Four spin-½ fermions on a ring with a barrier

Four spin-½ fermions (ħ = m = 1) move in the continuum on a ring of circumference 6, with −3 ≤ x ≤ 3, in the potential v(x) = 2χ[−0.25, 0.25], where χ is 1 on its interval and 0 elsewhere. They have the Rydberg-dressed repulsion w(r) = 1/[1 + (r/2)⁶] along the chord r = (6/π)|sin(πΔx/6)|. E is the lowest singlet without flux. What does a flux Φ of half a quantum do?

Bounds, including those on w and one-particle levels, are rounded outwards (lower ones down, upper ones up). Tabulated gaps come from the printed numbers.

The lowest one-particle levels are:
Φ | orbital | free wavenumber | energy to first order in v | certified at least
0 | 1 | 0 | 0 + 0.167 | 0.085
0 | 2, 3 | ±(1/3)π | 0.548 + 0.167 ± 0.159 | 0.555, 0.832
0 | 4, 5 | ±(2/3)π | 2.193 + 0.167 ± 0.138 | 2.219, 2.514
½ | 1, 2 | ±(1/6)π | 0.137 + 0.167 ± 0.165 | 0.138, 0.353
½ | 3, 4 | ±(1/2)π | 1.234 + 0.167 ± 0.150 | 1.249, 1.547
Dropping w gives E ≥ 2 × 0.085 + 2 × 0.555 = 1.280, and w ≥ w(6/π) ≥ 0.568 for each of six pairs raises that to 4.688.

A preliminary trial state gives E ≤ 6.08. Bazley's inequality w ≥ P[P(w + c)⁻¹P]⁻¹P − c holds for any projection P and shift c > 0. If P keeps the orbital products with energy under the cutoff 6.08 + 6c, all others stay at or above 6.08, and a finite matrix gives the bound. Projected singly, the pairs in the orbitals (1,1,2,2), even or odd under exchange, would trade means for harmonic means:
pair | number | ⟨w⟩ | 1/⟨1/(w + 0.5)⟩ − 0.5
(1,1) even | 1 | 0.867 | 0.847
(1,2) odd | 3 | 0.843 − 0.110 ≈ 0.733 | 0.716
(1,2) even | 1 | 0.843 + 0.110 ≈ 0.953 | 0.947
(2,2) even | 1 | 0.827 | 0.802
First order is about 1.280 + 0.867 + 3 × 0.733 + 0.953 + 0.827 ≈ 6.126. The cutoff 9.08 keeps 96 singlets and gives 6.074. The best trial state's main configurations in the first eight orbitals have these uncertified weights.
orbitals | energy | in that matrix's lowest state | in the best trial state
(1,1,2,2) | 2 × 0.085 + 2 × 0.555 = 1.280 | 0.9661 | 0.9661
(1,2,2,3) | 0.085 + 2 × 0.555 + 0.832 = 2.027 | 0.0228 | 0.0229
(1,2,2,5) | 0.085 + 2 × 0.555 + 2.514 = 3.709 | 0.0036 | 0.0036
(1,2,3,4) | 0.085 + 0.555 + 0.832 + 2.219 = 3.691 | 0.0033 | 0.0033
(1,1,2,4) | 2 × 0.085 + 0.555 + 2.219 = 2.944 | 0.0014 | 0.0014
(2,2,3,3) | 2 × 0.555 + 2 × 0.832 = 2.774 | 0.0012 | 0.0012
(1,1,3,3) | 2 × 0.085 + 2 × 0.832 = 1.834 | 0.0007 | 0.0007
all others | – | 0.0009 | 0.0008

Rayleigh–Ritz gives upper bounds, and gaps are relative to w's effect, 4.80.
c | cutoff | states | lower | upper | gap | time
0.5 | 9.08 | 96 | 6.07472 | 6.07525 | 0.011% | 90 ms
1.5 | 15.08 | 282 | 6.075122 | 6.075175 | 0.0011% | 0.28 s
3 | 24.08 | 748 | 6.075139 | 6.075173 | 0.00071% | 1.1 s
So 6.075139 ≤ E ≤ 6.075173. Even without w, the enclosures of the orbital energies would leave a gap of 2.6×10⁻⁵. The trial state has ⟨Σw⟩ ≈ 4.75 and largest natural occupations 1.994, 1.992, 0.010, 0.004.

The same method encloses the other states.
state | bound without w | main orbitals and weight | lower | upper | minus E
lowest triplet at Φ = 0 | 1.557 | (1,1,2,3), 99% | 6.429864 | 6.429942 | [0.354691, 0.354803]
lowest quintet at Φ = 0 | 3.691 | (1,2,3,4), over 99% | 8.486987 | 8.487065 | [2.411814, 2.411926]
lowest singlet at Φ = ½ | 0.982 | (1,1,2,2), 98% | 5.802539 | 5.802605 | [−0.272634, −0.272534]
lowest triplet at Φ = ½ | 1.878 | (1,1,2,3), 99% | 6.761329 | 6.761377 | [0.686156, 0.686238]
lowest quintet at Φ = ½ | 3.287 | (1,2,3,4), over 99% | 8.085480 | 8.085578 | [2.010307, 2.010439]
The flux lowers the ground state by between 0.272534 and 0.272634. The ground state is a singlet at both fluxes.

Other repulsions give:
w | ground state at Φ = 0 | at Φ = ½ | shift
0.1/[1 + (r/2)⁶] | singlet [1.76487, 1.76491] | singlet [1.46996, 1.47003] | [−0.29495, −0.29484]
0.25/[1 + (r/2)⁶] | singlet [2.48861, 2.48865] | singlet [2.19604, 2.19612] | [−0.29261, −0.29249]
0.5/[1 + (r/2)⁶] | singlet [3.68956, 3.68960] | singlet [3.40238, 3.40246] | [−0.28722, −0.28710]
1.5/[1 + (r/2)⁶] | singlet [8.44348, 8.44354] | singlet [8.18830, 8.18839] | [−0.25524, −0.25509]